A donor with three different masses

The masses along x, y and z are 1, 4 and 10. In effective atomic units H = ½p_x² + 0.125p_y² + 0.05p_z² − 1/r. Enclose E, the lowest level with odd parity under x → −x, odd parity under y → −y and odd parity under z → −z, in the 3D continuum.

Bounds are rounded outwards (lower ones down, upper ones up). Gaps and percentages come from the printed numbers.

Lowering every inverse mass to 0.1 leaves a Coulomb level with n = 4, so E ≥ −1/(2·0.1·4²) ≥ −0.31250. The kinetic energy contains 0.05(p_x² + p_y² + p_z²), 0.075(p_x² + p_y²) and 0.375p_x². Each can take part of the charge, as a Coulomb problem in 3, 2 and 1 dimensions with n ≥ 4, 5/2 and 1. Shares in the ratio 1.6 : 0.9375 : 0.75 give E ≥ −1/6.575 ≥ −0.15210. From above, the trial function r³ e^(−λr) with nℓ, abs(m) = 4f, 2 has ⟨H⟩ = 0.225λ² − 0.25λ, and λ = 0.56 gives E ≤ −0.06944.

To prove E ≥ ε, show that H − ε has no negative eigenvalue. For a share t of the kinetic energy, write H − ε = [t(p² + λ²)/2 − 1/r] + W. The bracket is diagonal in the Sturmians, which are Coulomb functions with the common exponent λ and ⟨1/r⟩ = 1. Its entries are tλn − 1, with n = radial nodes + ℓ + 1, so only the first few are negative. W is a sum of squares ‖Xψ‖². Projecting each Xψ on a few Sturmians can only lower it, and leaves a finite matrix (Bazley–Fox).

Take t = 0.1, λ = 1.55 and ε = −0.12013, so that W = 0.45p_x² + 0.075p_y² + 0.000005. Drop the last term, which is positive. Let c₁ to c₅ be ψ's coefficients on (nℓ, abs(m)) = (4f, 2), (5f, 2), (6f, 2), (6h, 4), (6h, 2). The bracket is nonnegative on all others, and on these it gives
  −0.38c₁² − 0.225c₂² − 0.07c₃² − 0.07c₄² − 0.07c₅².
Projected on n ≤ 5, the term in p_x² adds
  0.8769(c₁ + (5√2/44)c₂ − (1/11)c₃ − (7√15/44)c₄ + (7√5/44)c₅)²
  + 0.4756(c₂ + (√2/3)c₃ + (√30/30)c₄ − (√10/30)c₅)²
  + 0.3488(c₃)²
  + 0.3488(c₄)²
  + 0.3488(c₅)².
The term in p_y² adds
  0.1461(c₁ + (5√2/44)c₂ − (1/11)c₃ + (7√15/44)c₄ + (7√5/44)c₅)²
  + 0.07926(c₂ + (√2/3)c₃ − (√30/30)c₄ − (√10/30)c₅)²
  + 0.05813(c₃)²
  + 0.05813(c₄)²
  + 0.05813(c₅)².
The sum has the diagonal 0.643, 0.356, 0.469, 0.744, 0.473. Eliminating c₅ down to c₁ gives the pivots 0.473, 0.684, 0.457, 0.223, 0.073. With no negative pivots, E ≥ −0.12013.

Now every square is projected on n ≤ N + 1 and ℓ ≤ max ℓ + 1. The upper bound is Rayleigh–Ritz's on n ≤ N, with its own λ, and both are checked in interval arithmetic.
N | max ℓ | functions | λ | t | lower | upper | gap/binding | seconds, given λ
4 | 3 | 1 | 1.5 | 0.099 | −0.115 | −0.069 | 0.52 | 0.04
5 | 4 | 2 | 1.3 | 0.099 | −0.110 | −0.069 | 0.46 | 0.05
6 | 5 | 5 | 1.4 | 0.099 | −0.099 | −0.0830 | 0.18 | 0.05
8 | 7 | 14 | 1.2 | 0.099 | −0.0910 | −0.0869 | 0.046 | 0.05
10 | 9 | 30 | 1.2 | 0.099 | −0.08906 | −0.08828 | 0.0088 | 0.05
13 | 12 | 70 | 1.2 | 0.099 | −0.088697 | −0.088560 | 0.0015 | 0.06
17 | 13 | 154 | 1.2 | 0.099 | −0.088655 | −0.088628 | 3.0e-4 | 0.1
23 | 15 | 336 | 1.5 | 0.078 | −0.0886452 | −0.0886404 | 5.4e-5 | 0.3
31 | 18 | 672 | 1.2 | 0.099 | −0.08864363 | −0.08864274 | 1.0e-5 | 1
The binding energy obeys 0.08864274 ≤ −E ≤ 0.08864363, and relative gaps use its lower end. The earlier lower bounds fall short of the best upper one by 253% (heaviest mass), 72% (split charge) and 36% (the worked projection).

At N = 17 and ε = −0.088655, W = 0.4505p_x² + 0.0755p_y² + 0.0005p_z² + 0.017375. Without the term in p_x², the bound is −0.23; without p_y², the bound is −0.113; without p_z², the bound is −0.08884.

Keeping only the lowest angular momenta, at N = 17 and the same λ, with t searched afresh:
max ℓ | its weight in ψ at N = 31 (uncertified) | lower | upper
3 | 0.7247 | none found | −0.0694
5 | 0.2182 | −0.100 | −0.0831
7 | 0.0464 | −0.0904 | −0.0872
9 | 0.0088 | −0.08895 | −0.08832
11 | 0.0016 | −0.088699 | −0.088574

The best Ritz function's moments (uncertified), with the first trial's in brackets, are ⟨1/r⟩ ≈ 0.177 (0.140), ⟨x²⟩ ≈ 28.4 (23.9), ⟨y²⟩ ≈ 11.9 (23.9), ⟨z²⟩ ≈ 6.89 (23.9), ⟨p_x²⟩ ≈ 0.0905 (0.105), ⟨p_y²⟩ ≈ 0.207 (0.105) and ⟨p_z²⟩ ≈ 0.350 (0.105).

Other levels, bounded the same way:
sector | level | lower | upper | level − E ≥ | ≤
even in x, even in y, even in z | 1 | −1.50920 | −1.50889 | −1.42056 | −1.42024
even in x, even in y, odd in z | 1 | −0.562604 | −0.562567 | −0.473962 | −0.473923
even in x, odd in y, even in z | 1 | −0.412024 | −0.411986 | −0.323382 | −0.323342

Varying the mass along z:
mass along z | binding at least | at most
3 | 0.066270 | 0.066271
7 | 0.082254 | 0.082260
10 | 0.088642 | 0.088644
14 | 0.094364 | 0.094386